Frustrating spins 1/2 on a polyhedron of 12 triangles and 2 quadrilaterals

All 10 sites have spin s = 1/2. H = Σ J Sᵢ·Sⱼ over 22 bonds:
J = 1 on 1–4, 1–9, 1–10, 2–3, 2–6, 2–7, 3–5, 4–5, 5–6, 5–10, 6–8, 7–8, 8–9, 8–10
J = x on 1–2, 3–4, 3–6, 4–10, 6–7, 6–10, 7–9, 9–10
As x rises from 0, bound the first point x* at which the ground state's total spin changes.

Bounds are rounded outwards (lower ones down, upper ones up), and the intercepts and slopes of the states' lines are rounded up. Percentages come from the printed bounds.

Write H = A + xB. For x ≤ 0, Lieb–Mattis applies to the sublattices {1,2,5,8} and {3,4,6,7,9,10}, of spins 4×1/2 = 2 and 6×1/2 = 3, so S = 1. Let E be the lowest energy with S = 1, and F that of the other 5 sectors. Certified diagonalization (<0.1 s) gives, at x = 0:
S | multiplets | energy ≥ | slope ⟨B⟩ ≤
0 | 42 | −4.582 | 0.252
1 | 90 | −5.285 | 1.699
2 | 75 | −3.966 | 1.800
3 | 35 | −2.097 | 1.882
4 | 9 | 0.392 | 1.914
The one sector left out has energy ≥ 3.499.

Split B into solvable pieces, with S(…) summing spins:
  0.5 S₆·S(3,7,10) ≥ −0.5×(1/2)×(3/2 + 1) = −0.625; likewise S₁₀·S(4,6,9)
  0.5 S₃·S(4,6) ≥ −0.5×(1/2)×(1 + 1) = −0.5; likewise S₄·S(3,10), S₇·S(6,9) and S₉·S(7,10)
  S₁·S₂ ≥ −(1/2)×(1/2 + 1) = −0.75
Pairs in several pieces get their full J: 2×0.5 = 1 on 3–4, 3–6, 6–10 (and pairs equivalent by symmetry). So B ≥ −2×0.625 − 4×0.5 − 0.75 = −4. By Weyl, F ≥ −4.582 − 4x while E's state at x = 0 gives E ≤ −5.284 + 1.699x, so x* ≥ 0.702/5.699 ≥ 0.123.

E and F are concave, so they lie above their chords and below their states' lines ⟨A⟩ + x⟨B⟩. The spin holds while one of E's lines is under F's chords, and has changed once one of F's lines is under E's chords. A coarse scan first finds the spin changed at x = 0.5, so start there.
x = 0.5: E ≥ −4.505 with line −5.176 + 1.346x, and F ≥ −4.659 (S = 0) with line −4.353 − 0.61x.
  −5.176 + 1.346x minus F's chord is −0.594 at 0 and 0.156 at 0.5, so x* ≥ 0.5×0.594/0.75 ≥ 0.396.
  −4.353 − 0.61x minus E's chord is 0.932 at 0 and −0.153 at 0.5, so x* ≤ 0.5×0.932/1.085 ≤ 0.430.
x = 0.41: E ≥ −4.631 with line −5.226 + 1.454x, and F ≥ −4.612 (S = 0) with line −4.43 − 0.44x.
  [0, 0.41] is safe: at worst, at 0.41, −4.629 < −4.612.
  −5.226 + 1.454x minus F's chord is −0.01786 at 0.41 and 0.16 at 0.5, so x* ≥ 0.41 + 0.09×0.01786/0.17786 ≥ 0.4190.
  −4.43 − 0.44x minus E's chord is 0.0206 at 0.41 and −0.145 at 0.5, so x* ≤ 0.41 + 0.09×0.0206/0.1656 ≤ 0.4212.
x = 0.422: E ≥ −4.6131 with line −5.2212 + 1.4414x, and F ≥ −4.6168 (S = 0) with line −4.4211 − 0.4634x.
  −5.2212 + 1.4414x minus F's chord is −0.018226 at 0.41 and 0.0038708 at 0.422, so x* ≥ 0.41 + 0.012×0.018226/0.0220968 ≥ 0.4198.
  −4.4211 − 0.4634x minus E's chord is 0.019906 at 0.41 and −0.0035548 at 0.422, so x* ≤ 0.41 + 0.012×0.019906/0.0234608 ≤ 0.4202.

So 0.4198 ≤ x* ≤ 0.4202. The width is 0.095% of the lower end, and Weyl's bound reached 29% of that end. To first order in x, S = 0 would cross at (−4.582 + 5.285)/(1.699 − 0.252) ≈ 0.486. Classical spins start to cant near 0.369. Further diagonalization finds a ground state with S = 0 at x = 0.422, 0.5, 1, 1.5, 2, 3, 5 and 10.